Sum-rule bounds on the polarizability of sulfur dioxide

Sulfur dioxide, SO₂, lies in the yz plane, with z pointing from S along the bisector of its two equal bonds. It has S–O = 1.46 Å and ∠OSO = 118°. Ĥ is the Coulomb Hamiltonian of 10 electrons (22 more are frozen) in 10 orbitals: 7a₁² 2b₁² 5b₂² 1a₂² 8a₁² of Hartree–Fock (RHF) in aug-cc-pVDZ, and the 5 virtual combinations spanning their coupled response to an electric field along x. Its rounded integrals define a finite-basis problem, not the continuum one. Energies are in Eh, with totals counted from E(RHF) = −547.204 Eh. The Fock levels are 7a₁ −0.692 (62% on O), 2b₁ −0.660 (55% on O), 5b₂ −0.539 (100% on O), 1a₂ −0.513 (100% on O), 8a₁ −0.496 (68% on O), v₁ 0.068, v₂ 0.218, v₃ 0.412, v₄ 0.512 and v₅ 0.755. Percentages are uncertified weights of orbitals on sets of like atoms and, below, of vectors in excitations i → a of the RHF determinant (only the largest are listed).

ψ is the lowest of 4936 ¹A₁ states (in C₂v). An excited state n, at ω above it, has strength s = |⟨n|X|ψ⟩|², where X sums the electrons' coordinates. Bound α_xx = 2Σs/ω in atomic units, from the sums m_k = Σsωᵏ, which are expectation values in ψ, and a sharp floor under ω. Bounds are rounded outwards. Widths are taken from the printed bounds; other table entries, intermediate steps and diagnostics use unrounded values.

X takes ψ into 4836 excited ¹B₁ states, as 35% 2b₁ → v₂, 24% 1a₂ → v₃ and 13% 7a₁ → v₄. The lowest (95% 8a₁ → v₁) has ω ≥ Δ = 0.286. Both ψ and Δ come from an untimed diagonalization, and are then verified. The sums are m₀ = 5.22839, m₁ = 3.77953, m₂ = 2.97263 and m₃ = 2.52228. Putting every ω at Δ gives Unsöld's α_xx ≤ 2m₀/Δ = 10.457/0.286 ≈ 36.6. The mean is a₁ = m₁/m₀ = 0.72289, so by convexity α_xx ≥ 10.457/0.72289 ≈ 14.4. With the variance b₁² = m₂/m₀ − a₁² ≈ 0.04599, the worst case is a 2×2 matrix with elements a₁, b₁ and a* that has one level at Δ. That needs a* = 0.286 + 0.04599/(0.72289 − 0.286) ≈ 0.3913, so α_xx ≤ 10.457/(0.72289 − 0.04599/0.3913) ≈ 17.3. From m₃ the true element is a₂ ≈ 0.8300, and 10.457/(0.72289 − 0.04599/0.8300) ≈ 15.66 is a lower bound again. In general the sums through m_2k fix k Lanczos steps, and α_xx = 2m₀/(a₁ − b₁²/(a₂ − b₂²/…)). As the derivatives of 1/ω alternate in sign, this is too low when cut off after a_k (Gauss), and too high when closed by the a* that puts a pole at Δ (Radau):
k | a_k | b_k | a* | α_xx ≥ | ≤ | width/middle
1 | 0.7229 | 0.2145 | 0.3913 | 14.4 | 17.3 | 18%
2 | 0.8300 | 0.4071 | 0.6636 | 15.66 | 16.25 | 3.7%
3 | 1.270 | 0.7215 | 1.145 | 15.91 | 16.10 | 1.2%
4 | 1.791 | 1.029 | 1.923 | 16.006 | 16.076 | 0.44%
5 | 2.532 | 1.096 | 2.258 | 16.050 | 16.071 | 0.13%
6 | 3.022 | 1.122 | 1.936 | 16.0643 | 16.0697 | 0.034%
7 | 2.993 | 1.273 | 1.818 | 16.0673 | 16.0691 | 0.011%

The 7 steps take 110 ms. At k = 2, Gauss puts the rounded strengths 3.248 at 0.555 and 1.981 at 0.998, and Radau 0.524 at 0.286, 4.139 at 0.710 and 0.565 at 1.220. The uncertified spectrum's main lines are 0.338 at 0.287 (95% 8a₁ → v₁), 1.95 at 0.597 (84% 2b₁ → v₂) and 0.696 at 0.883 (48% 7a₁ → v₄). Radau's pole at Δ gives 23% of its bound, and the real level 15% of α_xx. The upper side has 31% of the unrounded slack. The oscillator strengths sum to 2m₁ = 7.56, against 10 active electrons.

For comparison, coupled Hartree–Fock with all electrons and all of aug-cc-pVDZ gives α_xx = 17.8 (uncertified). At a frequency ν < 0.286, 2/ω becomes 1/(ω − ν) + 1/(ω + ν). At k = 7, the ν² coefficient of α_xx lies in [59.31, 59.59], and α_xx(ν) in:
ν | k = 1 | k = 2 | k = 7
0.086 | [14.6, 18.1] | [15.98, 16.79] | [16.5308, 16.5354]
0.17 | [15.3, 21.7] | [16.9, 19.0] | [18.285, 18.318]
0.26 | [16.6, 52.2] | [19.2, 35.6] | [28.0, 29.9]